SU(4) electrons at fillings 2/5, 9/10 and 3/2 of the lowest Landau level, in a square quantum well

Electrons with four degenerate flavours on the infinite plane are confined to the lowest Landau level, with ν particles per flux quantum. Lengths are in magnetic lengths ℓ, and energies in e²/ℓ. The heights z and z′ are averaged over the lowest subband of a well of width 1.5, with density ∝ sin²(πz/1.5). The pair potential is v(r) = ⟨1/√(r² + (z − z′)²)⟩, with transform v̂(k) = (2π/k)⟨exp(−k|z − z′|)⟩. We bound ε, the least interaction energy per particle less the uniform mean field, over all flavour states, in this projected model.

Bounds are rounded outwards: lower ones and their terms down, and upper ones (the trial states' energies) up. Gaps and percentages come from the printed numbers.

The guiding centres Rⱼ have a structure factor s = ⟨|Σⱼ exp(ik·Rⱼ)|²⟩/N ≥ 0, averaged over angles and without the mean density's peak. Write x = k² and [f] = ∫s f exp(−x/2) dx. A particle has on average aₘ = 2ν − 2(−1)ᵐ + [Lₘ] ≥ 0 partners of relative angular momentum m, with Laguerre's Lₘ(x). Swapping a pair's flavours gives −(−1)ᵐ, so the SU(4) generators' structure factor, also nonnegative, has moments [Lₘ]′ = 15/2 − (5/4)aₘ for even m and −15/2 + (3/4)aₘ for odd m. With U = v̂/(4π), ε = ε₀ + [U]/2, where ε₀ = −½∫U exp(−x/2) dx = −0.506772, rounded down. Since s ≥ 0, any W ≤ U has [W] ≤ [U], and any Y ≥ 0 has [Y] ≥ 0. A certificate is a W whose moment the constraints bound from below. Interval arithmetic proves each inequality for all x > 0.

ν = 2/5.
W = 0.251275L₀ + 0.0359L₁ = 0.287175 − 0.0359x ≤ U
Y = 0.0001L₀ ≥ 0

x | 0.5 | 1 | 2 | 3.3 | 7 | 10 | 15
U | 0.5749 | 0.3756 | 0.2389 | 0.1689 | 0.0968 | 0.0731 | 0.0525
W | 0.2692 | 0.2513 | 0.2154 | 0.1687 | 0.0359 | −0.0718 | −0.2513
Y | 0.0001 | 0.0001 | 0.0001 | 0.0001 | 0.0001 | 0.0001 | 0.0001

So [W] − [Y]′ = 0.43 − 0.57435ν + 0.2514a₀ + 0.0359a₁, and ε ≥ −0.5068 + 0.1001 = −0.4067.

ν = 9/10.
W = 0.0935L₀ + 0.0006L₃ = 0.0941 − 0.0018x + 0.0018x²/2 − 0.0006x³/6 ≤ U

x | 0.5 | 1 | 2 | 4 | 8.5 | 15
U | 0.5749 | 0.3756 | 0.2389 | 0.1471 | 0.0832 | 0.0525
W | 0.0934 | 0.0931 | 0.0933 | 0.0949 | 0.0824 | −0.0679

So [W] = 0.1858 − 0.1882ν + 0.0935a₀ + 0.0006a₃, and ε ≥ −0.50678 + 0.00821 = −0.49857.

ν = 3/2. No short certificate was found that gains much.

Upper bounds come from Hartree–Fock states with full flavours and one partly filled. Uniform occupation f of a flavour gives its particles fε₀.

State | ν = 2/5 | ν = 9/10 | ν = 3/2
uniform occupation | −0.202 | −0.4560 | −0.422
stripes | −0.339 (period 4.2) | −0.4715 (period 6.8) | −0.461 (period 4.1)
triangular Wigner crystal | −0.359 | −0.4752 (of holes) | −0.464
triangular crystal of 2-particle bubbles | −0.339 | −0.4625 (of holes) | −0.462

Optimized lower bounds follow, first from the pair constraints up to a given m, and last with one group of them left out.

Constraints | ν = 2/5 | ν = 9/10 | ν = 3/2 | Time
s ≥ 0 alone | −0.507 | −0.5068 | −0.507 | –
m ≤ 1 | −0.407 | −0.5027 | −0.507 | 0.04 s
m ≤ 3 | −0.403 | −0.4985 | −0.507 | 0.05 s
m ≤ 5 | −0.403 | −0.4984 | −0.507 | 0.07 s
m ≤ 7 | −0.403 | −0.4984 | −0.507 | 0.08 s
m ≤ 11 | −0.403 | −0.4984 | −0.507 | 0.1 s
m ≤ 15 | −0.403 | −0.4984 | −0.507 | 0.2 s
m ≤ 19 | −0.403 | −0.4983 | −0.507 | 0.2 s
m ≤ 18 without aₘ ≥ 0 | −0.507 | −0.5068 | −0.507 | –
m ≤ 19 without the flavour channel | −0.403 | −0.4983 | −0.507 | –

With gaps relative to the best trial energy:
At ν = 2/5, −0.403 ≤ ε ≤ −0.359 (12%); at maximal polarization, the pair constraints of the one partly filled flavour give ε ≥ −0.401.
At ν = 9/10, −0.4983 ≤ ε ≤ −0.4752 (4.9%); at maximal polarization, the pair constraints of the one partly filled flavour give ε ≥ −0.4759.
At ν = 3/2, −0.507 ≤ ε ≤ −0.464 (9.3%); at maximal polarization, the pair constraints of the one partly filled flavour give ε ≥ −0.481.

The first amplitudes at the relaxations' optima are uncertified, and 0 means under 0.0005. They're left out for ν = 3/2.

m | 0 | 1 | 2 | 3 | 4 | 5 | 6 | 7
pseudopotential Vₘ | 0.758 | 0.432 | 0.329 | 0.275 | 0.241 | 0.217 | 0.199 | 0.185
ν = 2/5: aₘ with pair constraints | 0 | 0 | 0 | 0.07 | 5.83 | 0 | 0 | 0
in the best trial state | 0 | 0.58 | 0 | 2.01 | 0 | 2.11 | 0 | 1.28
ν = 9/10: aₘ with pair constraints | 0 | 2.33 | 3.67 | 0 | 0 | 2.36 | 6.67 | 0
in the best trial state | 0 | 3.56 | 0 | 3.56 | 0 | 3.56 | 0 | 3.56